Ground-state phase diagram of the Ising model on the centred rectangular lattice

The infinite centred rectangular lattice consists of the integer points (x, y) with x + y even, with metric R² = x² + 2y². Each site has a spin σ = ±1, and H = Σ J σᵢσⱼ, counting each pair once, with couplings labelled by symmetry class.

class | R² | example | pairs per site
1 | 3 | (0,0) to (1,1) | 2
4 | 11 | (0,0) to (3,1) | 2

Bound the ground-state energy per site, E₀, for all real J₁ and J₄.

With spatial averages C = ⟨σᵢσⱼ⟩, the energy per site is E = 2J₁C₁ + 2J₄C₄. An inequality that holds in every state of a small cluster can be averaged over all the cluster's symmetry images. That makes it a linear constraint on these moments in any configuration, periodic or not. Below, a, b, c, … are the values on a cluster's sites, in order, and brackets give the classes of their pairs.

On the parallelogram a (2,0), b (1,1), c (0,0), d (−1,1) [ab, bc, cd in class 1; da in 4], one of a = b, b = c, c = d, d ≠ a must fail. Their failure rates obey 3(1 − C₁)/2 + (1 + C₄)/2 ≥ 1, or L₁ = 2 − 3C₁ + C₄ ≥ 0.
On the parallelogram a (2,0), b (−1,1), c (0,0), d (1,1) [bc, cd, da in 1; ab in 4], one of a = b, b ≠ c, c ≠ d, d ≠ a must fail. Their failure rates obey (1 − C₄)/2 + 3(1 + C₁)/2 ≥ 1, or L₂ = 2 + 3C₁ − C₄ ≥ 0.

These, with the obvious 1 + C₄ ≥ 0 and 1 − C₄ ≥ 0, enclose a polygon with 4 vertices. As E is linear, its least value at a vertex bounds E₀ from below.

vertex | k with Lₖ = 0 | C₁ | C₄ | E
I | 1 | 1 | 1 | 2J₁ + 2J₄
II | 2 | −1 | −1 | −2J₁ − 2J₄
III | 2 | −1/3 | 1 | (6J₄ − 2J₁)/3
IV | 1 | 1/3 | −1 | (2J₁ − 6J₄)/3

Periodic structures realize these:
I: σ = +1 everywhere.
II: σ = −1 only where x ≡ 0 mod 2 (2-site cell).
III: σ = −1 only where x ≡ 0 mod 3 (3-site cell).
IV: σ = −1 only where x ≡ 0, 1, 2 mod 6 (6-site cell).

As all 4 are realized, the bound is always exact. A realized vertex is a ground state wherever no adjacent vertex (in brackets) is lower:
I: J₁ ≤ 0 (III), J₁ + 3J₄ ≤ 0 (IV).
II: J₁ + 3J₄ ≥ 0 (III), J₁ ≥ 0 (IV).
III: J₁ ≥ 0 (I), J₁ + 3J₄ ≤ 0 (II).
IV: J₁ + 3J₄ ≥ 0 (I), J₁ ≤ 0 (II).

The last table starts from the box in which each moment has its own range, and admits the Lₖ by cluster size. It counts the region's vertices and those that a structure realizes. The searches whose results were kept took under 0.01 s, with candidate clusters and inequalities already listed.

inequalities | vertices | realized | relative area
none | 4 | 2 | 1.50
up to 4 sites | 4 | 4 | 1.00